Density-matrix bounds for SCl as its bond stretches, (9e, 6o)

The bond length is set to r = 1.7, 2, 2.4, 2.9, 3.4, 4 and 5 Å. At each point H is the Coulomb Hamiltonian of 9 electrons in the 6 natural orbitals of a ²B₁ CASSCF/cc-pVDZ solution, with 12 inner orbitals (8 a₁, 2 b₁, 2 b₂) kept full. This finite model is defined by its integrals in double precision, and its lower bounds say nothing about the continuum.

Orbitals at 2 Å (C2v labels; main atomic weights):
1 (b₂): π; Cl 3p 75%, S 3p 25%
2 (b₂): π*; S 3p 75%, Cl 3p 25%
3 (b₁): Cl 3pπ
4 (a₁): σ; Cl 3p 59%, S 3p 38%
5 (b₁): S 3pπ
6 (a₁): σ*; S 3p 52%, Cl 3p 35%

E(r) is H's lowest doublet eigenvalue, in millihartree (mEh) from −856.996 hartree. The correlation energy will mean its depth below Φ, the high-spin determinant of these orbitals with most weight in that state. How do the lower bounds hold up along this path, and what do they prove about its shape?

Energy bounds are rounded outwards (lower ones down, upper ones up). The gaps and percentages that follow come from the printed numbers, and are rounded up where marked ≤.

⟨H⟩ is linear in the one- and two-electron density matrices (the moments), so its minimum under conditions that every state obeys is a lower bound, here certified in interval arithmetic. The minimizing moments are called the optimum. With annihilators a, occupations n = a†a and their total N, ⟨B†B⟩ ≥ 0 for any linear combination B of monomials aa (D), a†a† (Q) or a†a (G). For aaa (T1) or a†aa (T2), the three-electron terms cancel in ⟨B†B + BB†⟩ ≥ 0. With S_z = S = 1/2, the sum rules are ⟨X(N↑ − 5)⟩ = ⟨X(N↓ − 4)⟩ = ⟨XS₊⟩ = 0 for X = 1 or a†a.

Full CI gives the trial state Ψ (²B₁), which is numerically exact, so the gaps below are the lower bounds' own slack.
r | natural occupations | weight of Φ | correlation energy | E ≤
1.7 Å | 2.00 2.00 1.99 1.98 1.01 0.02 | 0.99 | 16.1 | 48.537
2 Å | 2.00 2.00 1.99 1.96 1.01 0.04 | 0.97 | 24.3 | −24.408
2.4 Å | 2.00 2.00 1.99 1.87 1.01 0.14 | 0.92 | 41.1 | −7.511
2.9 Å | 2.00 2.00 1.99 1.58 1.00 0.43 | 0.75 | 81.0 | 23.612
3.4 Å | 2.00 2.00 1.99 1.27 1.00 0.74 | 0.54 | 132 | 33.735
4 Å | 2.00 1.99 1.99 1.11 1.00 0.91 | 0.43 | 175 | 35.833
5 Å | 2.00 2.00 2.00 1.02 1.00 0.98 | 0.38 | 210 | 36.081
At 3.4 Å, 4 Å and 5 Å, Φ is a poor reference. It may lie well above the Hartree–Fock determinant, which would make the relative gaps there look smaller.

Lower bounds, with each gap as a share of the correlation energy:
r | DQ | DQG | DQG+T1 | DQG+T1+T2
1.7 Å | 30.88 (110%) | 48.389 (0.92%) | 48.436 (0.63%) | 48.536 (≤ 0.0063%)
2 Å | −52.8 (117%) | −24.752 (1.4%) | −24.656 (1.0%) | −24.409 (≤ 0.0042%)
2.4 Å | −53.1 (111%) | −8.129 (1.5%) | −7.934 (1.0%) | −7.512 (≤ 0.0025%)
2.9 Å | −49.1 (90%) | 23.170 (0.55%) | 23.231 (0.47%) | 23.611 (≤ 0.0013%)
3.4 Å | −61.7 (72%) | 33.585 (0.11%) | 33.590 (0.11%) | 33.734 (≤ 0.00076%)
4 Å | −71.6 (61%) | 35.817 (0.0091%) | 35.817 (0.0091%) | 35.832 (≤ 0.00058%)
5 Å | −83.5 (57%) | 36.080 (≤ 0.00048%) | 36.080 (≤ 0.00048%) | 36.080 (≤ 0.00048%)
mean seconds | 0.05 | 0.1 | 0.2 | 1

Next is the DQG optimum, uncertified. An eigenvalue is the least value of a condition's mean square over B with coefficients of norm 1 (– if above −10⁻⁵). Points where its gap is at most 0.002 mEh are left out. At 4 Å another doublet is so close that the optimum may resemble a mixture of states.
r | DQG gap | largest difference from Ψ's occupations | T1 eigenvalue | T2 eigenvalue | gap closed by T1
1.7 Å | 0.148 | 0.0028 | −0.00028 | −0.00063 | 32%
2 Å | 0.344 | 0.022 | −0.00086 | −0.0017 | 28%
2.4 Å | 0.618 | 0.099 | −0.0039 | −0.0078 | 32%
2.9 Å | 0.442 | 0.035 | −0.0046 | −0.010 | 14%
3.4 Å | 0.150 | 0.013 | −0.0018 | −0.0039 | 3.3%
4 Å | 0.016 | 0.0026 | −0.00004 | −0.0016 | 0%

At 2 Å, Ψ has the leading weights |222210⟩ 0.974, |222012⟩ 0.014, |221121⟩ 0.0089 (digits are occupations of that point's natural orbitals, in order). The DQG optimum violates T2, for example on orbitals 2 [π*], 4 [σ], 5 [S 3pπ] and 6 [σ*]. Take B₁ = a†₆↑a₄↓a₂↓, B₂ = a†₂↑a₆↓a₄↓ and B₃ = a†₅↑a₅↓a₂↓, with {B₂†, B₃} = 0 (braces are anticommutators).
rounded mean of | Ψ | DQG
{B₁†, B₁} = n₂↓n₄↓(1−n₆↑) + (1−n₂↓)(1−n₄↓)n₆↑ = n₆↑ + n₂↓n₄↓ − n₂↓n₆↑ − n₄↓n₆↑ | 0.9738 | 0.9540
{B₂†, B₂} = (1−n₂↑)n₄↓n₆↓ + n₂↑(1−n₄↓)(1−n₆↓) | 0.0017 | 0.0011
{B₃†, B₃} = n₂↓(1−n₅↑)n₅↓ + (1−n₂↓)n₅↑(1−n₅↓) | 0.0016 | 0.0009
{B₁†, B₂} = [n₄↓ + (1−n₄↓)]a†₂↑a†₂↓a₆↓a₆↑ = a†₂↑a†₂↓a₆↓a₆↑ | −0.0286 | −0.0323
{B₁†, B₃} = −[n₂↓ + (1−n₂↓)]a†₄↓a†₅↑a₆↑a₅↓ = −a†₄↓a†₅↑a₆↑a₅↓ | 0.0270 | 0.0261
For B = B₁ + 13B₂ − 11B₃, the last column gives ⟨B†B + BB†⟩ = 0.9540 + 169×0.0011 + 121×0.0009 − 26×0.0323 − 22×0.0261 = −0.1652, against 0.1171 in Ψ. Alone, this 3×3 block gives E ≥ −24.696, closing 16% of the gap.

That optimum also violates T1, for example on orbitals 2 [π*], 3 [Cl 3pπ], 4 [σ] and 6 [σ*]. Take B₁ = a₄↓a₃↓a₃↑, B₂ = a₄↓a₂↓a₂↑ and B₃ = a₆↓a₆↑a₄↓.
rounded mean of | Ψ | DQG
{B₁†, B₁} = n₃↑n₃↓n₄↓ + (1−n₃↑)(1−n₃↓)(1−n₄↓) = 1 − n₃↑ − n₃↓ − n₄↓ + n₃↑n₃↓ + n₃↑n₄↓ + n₃↓n₄↓ | 0.9751 | 0.9746
{B₂†, B₂} = n₂↑n₂↓n₄↓ + (1−n₂↑)(1−n₂↓)(1−n₄↓) | 0.9798 | 0.9599
{B₃†, B₃} = n₄↓n₆↑n₆↓ + (1−n₄↓)(1−n₆↑)(1−n₆↓) | 0.0015 | 0.0011
{B₁†, B₂} = [n₄↓ + (1−n₄↓)]a†₃↑a†₃↓a₂↓a₂↑ = a†₃↑a†₃↓a₂↓a₂↑ | 0.0006 | 0.0007
{B₁†, B₃} = [n₄↓ + (1−n₄↓)]a†₃↑a†₃↓a₆↓a₆↑ = a†₃↑a†₃↓a₆↓a₆↑ | −0.0192 | −0.0193
{B₂†, B₃} = [n₄↓ + (1−n₄↓)]a†₂↑a†₂↓a₆↓a₆↑ = a†₂↑a†₂↓a₆↓a₆↑ | −0.0286 | −0.0323
For B = B₁ + B₂ + 32B₃, the last column gives ⟨B†B + BB†⟩ = 0.9746 + 0.9599 + 1024×0.0011 + 2×0.0007 − 64×0.0193 − 64×0.0323 = −0.2401, against 0.4329 in Ψ. Alone, this 3×3 block gives E ≥ −24.736, closing 4.7% of the gap.

At 2.4 Å, where the DQG gap is largest in mEh, Ψ has the leading weights |222210⟩ 0.923, |222012⟩ 0.054, |222111⟩ 0.0094. The DQG optimum violates T2, for example on orbitals 4 [σ], 5 [S 3pπ] and 6 [σ*]. Take B₁ = a†₅↑a₆↓a₅↓ and B₂ = a†₆↑a₆↓a₄↓.
rounded mean of | Ψ | DQG
{B₁†, B₁} = (1−n₅↑)n₅↓n₆↓ + n₅↑(1−n₅↓)(1−n₆↓) = n₅↑ − n₅↑n₅↓ − n₅↑n₆↓ + n₅↓n₆↓ | 0.9252 | 0.8347
{B₂†, B₂} = n₄↓(1−n₆↑)n₆↓ + (1−n₄↓)n₆↑(1−n₆↓) | 0.0064 | 0.0026
{B₁†, B₂} = −[n₆↓ + (1−n₆↓)]a†₅↓a†₆↑a₅↑a₄↓ = −a†₅↓a†₆↑a₅↑a₄↓ | −0.0757 | −0.0660
In the last column the cross term's size exceeds the Cauchy–Schwarz limit √(0.8347×0.0026) = 0.0466. For B = B₁ + 9B₂, ⟨B†B + BB†⟩ = 0.8347 + 81×0.0026 − 18×0.0660 = −0.1427, against 0.0810 in Ψ. Alone, this 2×2 block gives E ≥ −8.022, closing 17% of the gap.

That optimum also violates T1, for example on orbitals 2 [π*], 4 [σ] and 6 [σ*]. Take B₁ = a₄↓a₂↓a₂↑ and B₂ = a₆↓a₆↑a₄↓.
rounded mean of | Ψ | DQG
{B₁†, B₁} = n₂↑n₂↓n₄↓ + (1−n₂↑)(1−n₂↓)(1−n₄↓) = 1 − n₂↑ − n₂↓ − n₄↓ + n₂↑n₂↓ + n₂↑n₄↓ + n₂↓n₄↓ | 0.9311 | 0.8446
{B₂†, B₂} = n₄↓n₆↑n₆↓ + (1−n₄↓)(1−n₆↑)(1−n₆↓) | 0.0026 | 0.0013
{B₁†, B₂} = [n₄↓ + (1−n₄↓)]a†₂↑a†₂↓a₆↓a₆↑ = a†₂↑a†₂↓a₆↓a₆↑ | −0.0410 | −0.0504
In the last column the cross term's size exceeds the Cauchy–Schwarz limit √(0.8446×0.0013) = 0.0331. For B = B₁ + 12B₂, ⟨B†B + BB†⟩ = 0.8446 + 144×0.0013 − 24×0.0504 = −0.1778, against 0.3215 in Ψ. Alone, this 2×2 block gives E ≥ −8.068, closing 9.9% of the gap.

One point's lower bound and another's upper bound enclose E(5 Å) − E(2 Å), which the trial energies put at 60.489.
conditions | at least | at most | width over that
DQG | 36.080 − (−24.408) = 60.488 | 36.081 − (−24.752) = 60.833 | 0.57%
DQG+T1 | 36.080 − (−24.408) = 60.488 | 36.081 − (−24.656) = 60.737 | 0.41%
DQG+T1+T2 | 36.080 − (−24.408) = 60.488 | 36.081 − (−24.409) = 60.49 | 0.0033%
DQG proves that 2 Å is the lowest of these points in this orbital space, whereas DQ cannot rule out 2.4 Å, 2.9 Å, 3.4 Å, 4 Å or 5 Å.